Adding strictly correlated electrons to 7 sites of a simple cubic lattice

A finite lattice model has any number of electrons, at most one per site. The sites are A (0,0,0), B (0,0,1), C (3,0,0), D (3,0,1), E (4,0,1), F (3,0,2), G (3,1,2). The Coulomb pair energy 60/r is rounded to w = 60, 42, 35, 30, 27, 20, 19, 18, 17, 16, 15, 15 at squared distances r² = 1, 2, 3, 4, 5, 9, 10, 11, 13, 14, 16, 17. For 0 ≤ x ≤ 0.7 the mean occupations are ρ = A x, B x, C 0.4, D 0.7, E 0.3 + x, F 0.8, G 0.5. A plan is a mixture of configurations (lists of occupied sites) with these means, and V(x) is the least mean repulsion of any plan.

The pair energies are
   B  C  D  E  F  G
A 60 20 19 15 17 16
B    19 20 15 19 18
C       60 42 30 27
D          60 60 42
E             42 35
F                60

Lower bounds. For a potential u on the sites, let c be the least of repulsion minus summed u over the 128 configurations. Averaging over a plan gives V(x) ≥ c + Σ u_i ρ_i(x), a line of slope u_A + u_B + u_E. Each u below is optimal at the stated x, and a configuration that attains c is in brackets.
1. At x = 0, u = (36, 39, 90, 135, 99, 124, 102) has c = 96 − 295 = −199 (ADF) and Σuρ = 310.4 + 174x, so V ≥ 111.4 + 174x.
2. At x = 0.7, u = (111, 114, 149, 198, 157, 167, 140) has c = 327 − 747 = −420 (ABDEF) and Σuρ = 448.9 + 382x, so V ≥ 28.9 + 382x.
3. Lines 1 and 2 cross at x ≈ 0.40, where u = (52, 55, 112, 161, 123, 150, 124) has c = 213 − 486 = −273 (ADEF) and Σuρ = 376.4 + 230x, so V ≥ 103.4 + 230x.
4. Lines 1 and 3 cross at x ≈ 0.14, where u = (50, 53, 104, 149, 113, 138, 116) has c = 187 − 428 = −241 (ADEG) and Σuρ = 348.2 + 216x, so V ≥ 107.2 + 216x.
5. Lines 2 and 3 cross at x ≈ 0.49, where u = (68, 71, 131, 180, 139, 166, 140) has c = 304 − 644 = −340 (ACEFG) and Σuρ = 422.9 + 278x, so V ≥ 82.9 + 278x.
6. Lines 3 and 4 cross at x ≈ 0.27, where u = (51, 53, 105, 153, 117, 143, 117) has c = 213 − 464 = −251 (ADEF) and Σuρ = 357.1 + 221x, so V ≥ 106.1 + 221x.
7. Lines 3 and 5 cross at x ≈ 0.43, where u = (55, 58, 118, 167, 126, 153, 127) has c = 213 − 501 = −288 (ADEF) and Σuρ = 387.8 + 239x, so V ≥ 99.8 + 239x.
8. Lines 2 and 5 cross at x ≈ 0.52, where u = (110, 113, 131, 180, 139, 166, 140) has c = 300 − 682 = −382 (ABDEG) and Σuρ = 422.9 + 362x, so V ≥ 40.9 + 362x.
9. Lines 4 and 6 cross at x = 0.22, where u = (50, 53, 104, 152, 116, 141, 116) has c = 187 − 434 = −247 (ADEG) and Σuρ = 353.6 + 219x, so V ≥ 106.6 + 219x.

Upper bounds. At both ends, and wherever the highest line changes, a plan attains it:
x = 0: 0.3 DF + 0.2 CFG + 0.2 DEG + 0.1 CDF + 0.1 CEF + 0.1 DFG costs 0.3·60 + 0.2·117 + 0.2·137 + 0.1·150 + 0.1·114 + 0.1·162 = 111.4.
Lines 1 and 4, x = 4.2/42 = 0.1: 0.2 CEF + 0.2 DEG + 0.2 DFG + 0.1 ADF + 0.1 BDF + 0.1 CDF + 0.1 CFG costs 0.2·114 + 0.2·137 + 0.2·162 + 0.1·96 + 0.1·99 + 0.1·150 + 0.1·117 = 128.8.
Lines 4 and 9, x = 0.6/3 = 0.2: 0.3 DFG + 0.2 ADEG + 0.2 CEF + 0.1 BCEF + 0.1 BDF + 0.1 CDF costs 0.3·162 + 0.2·187 + 0.2·114 + 0.1·167 + 0.1·99 + 0.1·150 = 150.4.
Lines 9 and 6, x = 0.5/2 = 0.25: 0.3 DFG + 0.25 BCEF + 0.2 ADEG + 0.1 CDF + 0.05 ADF + 0.05 CEF + 0.05 DEF costs 0.3·162 + 0.25·167 + 0.2·187 + 0.1·150 + 0.05·96 + 0.05·114 + 0.05·162 = 161.35.
Lines 6 and 3, x = 2.7/9 = 0.3: 0.3 BCEF + 0.3 DFG + 0.2 ADEG + 0.1 ADEF + 0.1 CDF costs 0.3·167 + 0.3·162 + 0.2·187 + 0.1·213 + 0.1·150 = 172.4.
Lines 3 and 7, x = 3.6/9 = 0.4: 0.2 ADEG + 0.2 ADFG + 0.2 BCEF + 0.2 BDEF + 0.1 CDF + 0.1 CEFG costs 0.2·187 + 0.2·214 + 0.2·167 + 0.2·216 + 0.1·150 + 0.1·236 = 195.4.
Lines 7 and 5, x = 16.9/39 = 13/30: 0.2 ADEG + 1/6 ADFG + 1/6 BCEF + 1/6 BDEF + 2/15 CEFG + 0.1 BCDF + 1/15 ADEF costs 0.2·187 + (1/6)·214 + (1/6)·167 + (1/6)·216 + (2/15)·236 + 0.1·208 + (1/15)·213 = 6101/30.
Lines 5 and 8, x = 42/84 = 0.5: 0.2 ADEF + 0.2 ADEG + 0.2 BCEFG + 0.1 ADFG + 0.1 BCDF + 0.1 BCEF + 0.1 BDEF costs 0.2·213 + 0.2·187 + 0.2·307 + 0.1·214 + 0.1·208 + 0.1·167 + 0.1·216 = 221.9.
Lines 8 and 2, x = 12/20 = 0.6: 0.4 ADEF + 0.3 BCEFG + 0.2 ABDEG + 0.1 BCDF costs 0.4·213 + 0.3·307 + 0.2·300 + 0.1·208 = 258.1.
x = 0.7: 0.3 ABDEF + 0.2 ADEF + 0.2 BCEFG + 0.1 ABDEG + 0.1 ACEFG + 0.1 BCDEG costs 0.3·327 + 0.2·213 + 0.2·307 + 0.1·300 + 0.1·304 + 0.1·338 = 296.3.
Mixing neighbouring plans attains it in between, so V is exact throughout. Its greatest sag below its end-to-end chord is 22.5, and relative to that the largest gap was 63% with 2 lines, 13% with 3 or 4, 7.2% with 5 to 7 and 0.27% with 8.

At a kink two potentials are optimal, so their difference stops a combination of counts n from fluctuating:
x | slope | in every optimal plan
0.1 | 174 → 216 | n(ABCDEFG) = 3
0.2 | 216 → 219 | n(DEF) = 2
0.25 | 219 → 221 | 2n(F) + n(ACDEG) = 4
0.3 | 221 → 230 | 8n(D) + 7n(CFG) + 6n(E) + 2n(B) + n(A) = 22, and also n(BD) = 1
0.4 | 230 → 239 | 2n(CD) + n(ABEFG) = 5
13/30 | 239 → 278 | n(ABCDEFG) = 4
0.5 | 278 → 362 | n(AB) = 1
0.6 | 362 → 382 | 18n(CDE) + n(ABF) = 38
For any bias b between 278 and 362, V(x) − bx is least at x = 0.5. Of the slope's overall rise of 208, the kinks where the total number is sharp carry 42 at x = 0.1 (three electrons) and 39 at x = 13/30 (four electrons).